Bounds on the magnetization curve of the spin-1 Heisenberg antiferromagnet on a 2/9-depleted body-centred cubic lattice, J = (1, 3/4, 1/4)

Spins 1 sit on an infinite body-centred cubic lattice with 2/9 of its sites removed. Its 3D cell has seven sites (A, B1 to B4, C1, C2), and B4(0,1,0) is B4 shifted by (0,1,0) cells. Each cell's 20 bonds form three symmetry classes:
class 1, J₁ = 1: B1–B4(0,1,0), B1–B4(1,1,0), B2–B3(0,0,−1), B2–B3(1,0,−1) (making chains)
class 2, J₂ = 3/4: A–B1, A–B1(1,0,0), A–B2, A–B2(1,0,0), A–B3, A–B3(1,0,0), A–B4, A–B4(1,0,0) (making one-dimensional strands)
class 3, J₃ = 1/4: B1–C1, B1–C1(−1,0,0), B2–C1, B2–C1(−1,0,0), B3–C2, B3–C2(−1,0,0), B4–C2, B4–C2(−1,0,0) (making one-dimensional strands)
H = Σ J Sᵢ·Sⱼ − h Σ Sᶻᵢ counts each bond once, with ħ = 1. Bound the ground-state energy per site e at every h ≥ 0, and the field h* at which all spins become polarized.

Decimal bounds and ranges are rounded outwards (lower ends down, upper ends up). Gaps and the trial energy's size come from the rounded bounds.

Let c₁, c₂, c₃ be the mean of ⟨S·S⟩ over each class, and m that of ⟨Sᶻ⟩, which by site letter is m = (1/7)m(A) + (4/7)m(B) + (2/7)m(C). Then e = (4/7)c₁ + (6/7)c₂ + (2/7)c₃ − hm. A piece with total spin T has Tᶻ ≤ T, so any rising line under its levels, plotted against T, is an operator inequality in Tᶻ. Averaged over the piece's symmetry copies, it holds for these means in any state. S₁, S₂, … are a piece's spins as listed, and a sum of spins shares its letter with its quantum number.

The bond B1–B4(0,1,0) has levels −2, −1, 1 at T = 0, 1, 2, so c₁ ≥ max[−2, 2m(B) − 2, 4m(B) − 3].
The bond A–B1 likewise gives c₂ ≥ max[−2, m(A) + m(B) − 2, 2m(A) + 2m(B) − 3].
The bond B1–C1 likewise gives c₃ ≥ max[−2, m(B) + m(C) − 2, 2m(B) + 2m(C) − 3].
(a) On the complete bipartite graph of 2 + 4 sites {A, A(1,0,0), B1(1,0,0), B2(1,0,0), B3(1,0,0), B4(1,0,0)}, K = S₁+S₂, L = S₃+S₄+S₅+S₆ and T = K+L give K·L = (1/2)T(T+1) − (1/2)L(L+1) − (1/2)K(K+1). Its lowest level for each T is −6, −8, −10, −7, −3, 2, 8 at T = 0, 1, 2, 3, 4, 5, 6, and Tᶻ averages to 2m(A) + 4m(B). So
  8c₂ ≥ max[−10, 6m(A) + 12m(B) − 16, 8m(A) + 16m(B) − 19, 10m(A) + 20m(B) − 23, 12m(A) + 24m(B) − 28].
(b) On the square {A, B1(0,−1,0), B4, B4(1,0,0)} (opposite corners first), K = S₁+S₂, L = S₃+S₄ and T = K+L give K·L = (1/2)T(T+1) − (1/2)L(L+1) − (1/2)K(K+1). Its lowest level for each T is −6, −5, −3, 0, 4 at T = 0, 1, 2, 3, 4, and Tᶻ averages to m(A) + 3m(B). So
  2c₁ + 2c₂ ≥ max[−6, m(A) + 3m(B) − 6, 2m(A) + 6m(B) − 7, 3m(A) + 9m(B) − 9, 4m(A) + 12m(B) − 12].
(c) On the six-arm star {B1, A, C1, A(−1,0,0), B4(0,1,0), C1(−1,0,0), B4(1,1,0)}, K = S₂+…+S₇ and T = S₁+K give S₁·K = (1/2)T(T+1) − (1/2)K(K+1) − 1. Its lowest level for each T is −2, −3, −4, −5, −6, −7, −1, 6 at T = 0, 1, 2, 3, 4, 5, 6, 7, and Tᶻ averages to 2m(A) + 3m(B) + 2m(C). So
  2c₁ + 2c₂ + 2c₃ ≥ max[−7, 12m(A) + 18m(B) + 12m(C) − 37, 14m(A) + 21m(B) + 14m(C) − 43].

Minimizing e under these, with c₁ ≤ 1, c₂ ≤ 1, c₃ ≤ 1, |m(A)| ≤ 1, |m(B)| ≤ 1 and |m(C)| ≤ 1, gives a broken line:
h | optimal c₁, c₂, c₃ | optimal m(A), m(B), m(C) | e ≥
0 to 4/5 | −7/4, −5/4, −1/2 | −3/8, 1/8, 1 | −31/14 − (17/56)h
4/5 to 4/3 | −13/8, −5/4, −5/8 | −5/16, 3/16, 1 | −61/28 − (39/112)h
4/3 to 8/3 | −4/3, −5/4, −11/12 | 17/24, 1/24, 1 | −44/21 − (23/56)h
8/3 to 4 | −5/4, −5/4, −3/4 | 5/8, 1/8, 1 | −2 − (25/56)h
4 to 37/7 | −2/3, −5/4, 1/6 | −1/6, 7/12, 1 | −59/42 − (25/42)h
37/7 to 105/16 | −7/13, −25/26, 3/13 | 2/13, 8/13, 1 | −97/91 − (60/91)h
105/16 to 50/7 | −2/5, −7/8, 3/10 | 1/5, 13/20, 1 | −25/28 − (24/35)h
50/7 to 95/12 | 0, −3/8, 1/2 | 1/2, 3/4, 1 | −5/28 − (11/14)h
95/12 to 60/7 | 1/11, −1/11, 6/11 | 15/22, 17/22, 1 | 10/77 − (127/154)h
60/7 to 28/3 | 1/2, 1/4, 3/4 | 3/4, 7/8, 1 | 5/7 − (25/28)h
above 28/3 | 1, 1, 1 | 1, 1, 1 | 12/7 − h
As e is concave in h, and its slope is at least −1, only the corners need proof, each by a positive combination of the inequalities. For example:
  h = 0: e = (2/7)c₂ + (2/7)(c₁ + c₂) + (2/7)(c₁ + c₂ + c₃) ≥ −5/14 − 6/7 − 1 = −31/14
  h = 37/7: e = (46/49)(−m(C)) + (6/49)(c₁ − 4m(B)) + (2/7)(c₃ − 2m(B) − 2m(C)) + (5/49)(4c₂ − 3m(A) − 6m(B)) + (22/49)(c₁ + c₂ − m(A) − 3m(B)) ≥ −46/49 − 18/49 − 6/7 − 40/49 − 11/7 = −223/49
  h = 28/3: e = (44/21)(−m(C)) + (4/7)(c₁ − 4m(B)) + (2/21)(c₂ − 2m(A) − 2m(B)) + (2/7)(c₃ − 2m(B) − 2m(C)) + (8/21)(2c₂ − 3m(A) − 6m(B)) ≥ −44/21 − 12/7 − 2/7 − 6/7 − 8/3 = −160/21

Trial states give upper bounds. In the cone state the spins have azimuth 0° at A, 180° at B1, 180° at B2, 180° at B3, 180° at B4, 0° at C1, 0° at C2, advancing by 0°, 180° and 180° per cell along the axes, and one polar angle θ. So e ≤ −(12/7) sin²θ + (12/7) cos²θ − h cos θ, which is least at cos θ = (7/48)h, up to 1.
State 1 has A down and the rest up: c₁ = 1, c₂ = −1, c₃ = 1 and m = 5/7, so e ≤ −(5/7)h.
State 2 has all spins up: c₁ = 1, c₂ = 1, c₃ = 1 and m = 1, so e ≤ 12/7 − h.

The pieces are added one at a time below. Gaps are relative to 1.714, the size of the trial energy at h = 0. The last column is what the inequalities allow once e is at most the trial energy, before that is rounded.
h | e ≥ from bonds | with (a) | with (b) | with (c) | e ≤ | gap | m over its saturated value
0 | −3.429 | −2.786 | −2.643 | −2.215 | −1.714 (cone) | 29% | ≤ 0.52
2 | −3.715 | −3.286 | −2.929 | −2.917 | −2.005 (cone) | 53% | ≤ 0.74
4 | −4.286 | −4.072 | −3.786 | −3.786 | −2.880 (cone) | 53% | 0.16 to 0.89
6 | −5.286 | −5.179 | −5.022 | −5.022 | −4.339 (cone) | 40% | 0.36 to 0.99
8 | −6.858 | −6.500 | −6.468 | −6.468 | −6.285 (state 2) | 11% | 0.63 to 1.00

Above h = 28/3 the lower bound equals the polarized state's energy, so h* ≤ 28/3. The cone is lower than that state up to h = 48/7. Small tilts εu, with u = 2, −1, −1, −1, −1, 0, 0 on A, B1, B2, B3, B4, C1, C2 and reversed with each step along the second or third axis, do better. As Σ(uᵢ − uⱼ)² is 16, 72 and 8 by class, they change a cell's energy by ε²/2 times hΣSᵢuᵢ² − ΣJSᵢSⱼ(uᵢ − uⱼ)² = 8h − 72, which is negative for h < 9. So 9.000 ≤ h* ≤ 9.334.